Classical Heisenberg spins on the strained honeycomb lattice, with J₁, J₂, J₃ and J₄

The infinite strained honeycomb lattice has sites (0,0), (0,2), repeated with periods (1,3) and (−1,3), with metric R² = 4x² + y². Each site has a classical unit vector S in three dimensions, and H = Σ J Sᵢ·Sⱼ, counting each pair once, with couplings labelled by symmetry class.

class | R² | example | pairs per site
1 | 4 | (0,0) to (0,2) | 1/2
2 | 5 | (1,−1) to (0,0) | 1
3 | 13 | (0,0) to (1,3) | 2
4 | 16 | (0,0) to (2,0) | 1

Bound the ground-state energy per site, E₀, for (J₁, J₂, J₃, J₄) = (12, 5, 6, −13), (−12, 3, 4, 2), (−2, −1, −1, 1) and (10, −9, 2, 3).

Decimal bounds are rounded outwards (lower ones down, upper ones up). The field that saturates the spins is rounded up, and gaps come from the printed bounds.

The Luttinger–Tisza method relaxes |S| = 1 on every site to ⟨|S|²⟩ = 1 on average. The energy is then a quadratic form in Fourier modes, so E₀ ≥ min λ(k), where λ is the lowest eigenvalue of Λ = ½ Σ J e^(ik·r), summed over the separations r from one sublattice to another. Here k·r = ux + vy, and the sublattices are those of (0,0) and (0,2). The nonzero upper entries are
Λ₁₁ = Λ₂₂ = 2J₃ cos u cos 3v + J₄ cos 2u
Λ₁₂ = (1/2)J₁ e^(2iv) + (1/2)J₂(e^(i(u−v)) + e^(i(−u−v)))

Symmetric points of the zone, with some exact eigenvalues, are:
k₁ = (0°, 0°): (4J₃ + 2J₄ − J₁ − 2J₂)/2, (J₁ + 2J₂ + 4J₃ + 2J₄)/2
k₂ = (0°, 60°): (J₁ − 2J₂ − 4J₃ + 2J₄)/2, (2J₂ + 2J₄ − J₁ − 4J₃)/2
k₃ = (90°, 30°): (−J₁ − 2J₄)/2, (J₁ − 2J₄)/2

For (12, 5, 6, −13), in terms of each class's mean C = ⟨Sᵢ·Sⱼ⟩, the energy per site is E = 6C₁ + 5C₂ + 12C₃ − 13C₄ ≥ −36. A squared sum of the spins a, b, c, … of a cluster is never negative, and averaging it over the cluster's symmetry images constrains these means. Brackets give the classes of its pairs. Elaborate squares can do better than simple ones, but are listed only where they match the best bound from λ.
On the triangle a (1,−1), b (0,0), c (0,2) [bc in class 1; ab in 2; ac in 3], ⟨|a + b + 2c|²⟩ = 6 + 4C₁ + 2C₂ + 4C₃, so L₁ = 3 + 2C₁ + C₂ + 2C₃ ≥ 0.
On the 4-site cluster a (−1,−1), b (1,−1), c (0,0), d (0,2) [cd in 1; ac, bc in 2; ad, bd in 3; ab in 4], L₂ = ⟨|a + b + c + 2d|²⟩ = 7 + 4C₁ + 4C₂ + 8C₃ + 2C₄ ≥ 0. So E + 27 = L₁ + L₂ + 2(1 + C₃) + 15(1 − C₄) ≥ 0.
In floating point, λ = −12, −26, 7 at the symmetric points. The least found is −26.4500, at k = (0°, 52°). A grid of N steps along each reciprocal period misses at most B(2π/N)²/8, where B sums bounds on Λ's second derivatives in those phases. With B = 379/9, the grids N = 8, 64, 8192 (refined only where needed, in interval arithmetic) have the least λ = −26, −26.4461, −26.4500, and so prove E₀ ≥ −29.3, −26.497, −26.4501, in 0.2 s.
Coplanar spins at azimuth k·r + φ on the site at r (one φ for each sublattice), with k = (0°, 52°), φ = (0°, 131°), all at polar angle 90° (as whenever none is given), have C = (−0.573576, 0.190809, −0.913545, 1) and E ≤ −26.4499. So −26.4501 ≤ E₀ ≤ −26.4499. Relative to the size of the upper bound, the gaps were 36% (bonds), 2.1% (squares) and 0.00076% (Luttinger–Tisza, all from the grid and rounding). The lower bound used only ⟨|S|²⟩ = 1, so it holds for every mode. The uniform mode has eigenvalue 10, so at magnetization M, E ≥ −26.4501 + 36.4501M², and a field h ≥ 72.91, which adds −hM, saturates the spins.

For (−12, 3, 4, 2), E = −6C₁ + 3C₂ + 8C₃ + 2C₄ ≥ −19.
On (0,0), (2,0), (1,3) [ac, bc in 3; ab in 4], ⟨|a + b + 2c|²⟩ = 6 + 8C₃ + 2C₄, so L₃ = 3 + 4C₃ + C₄ ≥ 0. So E + 15 = 2L₃ + 6(1 − C₁) + 3(1 + C₂) ≥ 0.
Here λ = 7, −15, −8 at the symmetric points. The least found is −15, at k₂.
Collinear spins with k = (0°, 60°), φ = (0°, −120°) have C = (1, −1, −1, 1) and E = −15. So E₀ = −15. The gaps were 27% (bonds) and 0 (squares).

For (−2, −1, −1, 1), E = −C₁ − C₂ − 2C₃ + C₄ ≥ −5.
On (1,−1), (0,0), (2,0) [ab, ac in 2; bc in 4], L₄ = ⟨|2b + 2c − 3a|²⟩ = 17 − 24C₂ + 8C₄ ≥ 0.
On the sites of L₃, L₅ = ⟨|2a + 2b − 3c|²⟩ = 17 − 24C₃ + 8C₄ ≥ 0. So E + 25/8 = (1/24)L₄ + (1/12)L₅ + (1 − C₁) ≥ 0.
Here λ = −3, 3, −2 at the symmetric points. The least found is −25/8, at k = (41.4°, 0°).
Coplanar spins with k = (41.4°, 0°), φ = (0°, 0°) have C = (1, 0.75011107, 0.75011107, 0.12533323) and E ≤ −3.1249. So −25/8 ≤ E₀ ≤ −3.1249. The gaps were 60% (bonds) and 0.0032% (squares, at the level of rounding).

For (10, −9, 2, 3), E = 5C₁ − 9C₂ + 4C₃ + 3C₄ ≥ −21.
On the sites of L₄, ⟨|2a − b − c|²⟩ = 6 − 8C₂ + 2C₄, so L₆ = 3 − 4C₂ + C₄ ≥ 0. So E + 15 = L₃ + 2L₆ + 5(1 + C₁) + (1 − C₂) ≥ 0.
Here λ = 3, −15, −8 at the symmetric points. The least found is −15, at k₂.
Collinear spins with k = (0°, 60°), φ = (0°, 60°) have C = (−1, 1, −1, 1) and E = −15. So E₀ = −15. The gaps were 40% (bonds) and 0 (squares).